Weighted Anderson clusters for the spin-(1, ½) Heisenberg ladder with second-neighbour leg bonds

Each cell n ∈ ℤ has spins aₙ and bₙ of lengths 1 and ½ (ħ = 1), and

H = Σₙ [aₙ·aₙ₊₁ + bₙ·bₙ₊₁ + 1.5 aₙ·bₙ + aₙ·aₙ₊₂ + bₙ·bₙ₊₂].

Bound the ground-state energy per cell, e, by sharing each coupling among its copies in a finite cluster, equally and then optimally.

Gaps come from the printed, rounded bounds.

If the translates of K add up to H, then e is at least K's lowest level. All bounds are verified and rounded outwards. On the consecutive sites a₁, b₁, a₂, b₂, a₃, b₃ (written a₁…b₃), equal shares give

K = (1/2) (a₁·a₂ + a₂·a₃ + b₁·b₂ + b₂·b₃ + a₁·b₁ + a₂·b₂ + a₃·b₃) + a₁·a₃ + b₁·b₃.

The sectors of K begin at −3.5972 for total spin ½ (13 multiplets), −2.815 for 3/2 (17), −1.580 for 5/2 (12), 0.388 for 7/2 (5) and 3.25 for 9/2 (1). So e ≥ −3.598.

The lowest multiplet has ⟨a₁·b₁⟩ = −0.64, ⟨a₂·b₂⟩ = −0.97 and ⟨a₃·b₃⟩ = −0.64. To first order, moving part of a positive coupling to a copy with a higher mean raises the level. Optimizing and rounding gives

K = 0.5 a₁·a₂ + 0.5 a₂·a₃ + 0.5 b₁·b₂ + 0.5 b₂·b₃ + 0.75 a₁·b₁ + 0.75 a₃·b₃ + a₁·a₃ + b₁·b₃.

The sectors of K begin at −3.481 for total spin ½, −3.391 for 3/2, −2.075 for 5/2, 0.125 for 7/2 and 3.25 for 9/2. So e ≥ −3.481. This cluster's −3.472 in the table below uses the shares before rounding.

Matrix-product states of bond dimension χ give e ≤ −2.410 (χ = 2), −2.604 (χ = 4), −2.732 (χ = 8), −2.797 (χ = 16), −2.843 (χ = 32) and −2.852 (χ = 48). For 8 of the 11 clusters tried, picked by their results, the table has the lower bound with equal shares, that level's total spin, and the bound with optimized shares. A gap is the distance to −2.852 as a fraction of |e| ≈ 2.852.

cluster | spins | states | equal shares | total spin | gap | optimized | gap | time
a₁…b₃ | 6 | 216 | −3.598 | ½ | 26% | −3.472 | 22% | 0.04 s
a₁…a₄ | 7 | 648 | −3.602 | ½ | 26% | −3.436 | 20% | 0.1 s
b₁…a₅ | 8 | 1296 | −3.564 | 0 | 25% | −3.385 | 19% | 0.2 s
b₁…b₅ | 9 | 2592 | −3.486 | ½ | 22% | −3.297 | 16% | 0.5 s
a₁…a₅ | 9 | 3888 | −3.250 | 1 | 14% | −3.099 | 8.7% | 0.6 s
a₁…b₅ | 10 | 7776 | −3.246 | ½ | 14% | −3.056 | 7.2% | 1 s
b₁…a₆ | 10 | 7776 | −3.175 | 3/2 | 11% | −3.058 | 7.2% | 2 s
b₁…b₆ | 11 | 15552 | −3.192 | 1 | 12% | −3.043 | 6.7% | 5 s

So −3.043 ≤ e ≤ −2.852. The lower bound comes from the row b₁…b₆, by a separate certificate that is not printed. On b₁…b₅ optimizing gains 0.189. With the rest kept equal, reweighting aₙ·aₙ₊₁, bₙ·bₙ₊₁, aₙ·aₙ₊₂ and bₙ·bₙ₊₂ alone recovers 77% of the unrounded gain; aₙ·bₙ alone, 1% (separate gains need not add up).

On b₁…b₆, the rounded shares below, listed from left to right, prove e ≥ −3.047. This cluster's −3.043 in the table above uses the shares before rounding. At the optimum, some state of the lowest level gives all copies of a term one mean. The means are uncertified.

term | copies' means at equal shares | new shares | common mean at the optimum | trial state
aₙ·aₙ₊₁ | −0.32, −0.21, −0.02, −0.64 | 0.18, 0.34, 0.32, 0.16 | −0.322 | −0.303
bₙ·bₙ₊₁ | −0.18, −0.08, −0.09, 0.03, −0.20 | 0.11, 0.29, 0.28, 0.19, 0.13 | −0.082 | −0.085
aₙ·bₙ | −0.84, −0.77, −0.70, −0.79, −0.83 | 0.17, 0.24, 0.92, 0.03, 0.14 | −0.800 | −0.824
aₙ·aₙ₊₂ | −1.28, −1.52, −1.17 | 0.48, 0.05, 0.47 | −1.155 | −0.999
bₙ·bₙ₊₂ | −0.20, −0.29, −0.36, −0.30 | 0.18, 0.33, 0.2, 0.29 | −0.284 | −0.230

Periodic rings have the uncertified energies per cell −2.3236 for 5 cells (above [−3.043, −2.852]) and −2.8344 for 6 (above).

With coupling J on aₙ·aₙ₊₁, bₙ·bₙ₊₁, aₙ·aₙ₊₂ and bₙ·bₙ₊₂, the cluster a₁…b₃ has these rounded best shares. The upper bounds use χ ≤ 16.

J | equal-share bound | shares of aₙ·aₙ₊₁ | bₙ·bₙ₊₁ | aₙ·bₙ | e ≥ | e ≤
0.25 | −1.916 | 0.125, 0.125 | 0.125, 0.125 | 0.75, 0, 0.75 | −1.904 | −1.761
0.5 | −2.425 | 0.25, 0.25 | 0.25, 0.25 | 0.75, 0, 0.75 | −2.385 | −2.074
1.5 | −4.870 | 0.75, 0.75 | 0.75, 0.75 | 0.75, 0, 0.75 | −4.680 | −3.601
2 | −6.186 | 1, 1 | 1, 1 | 0.75, 0, 0.75 | −5.937 | −4.453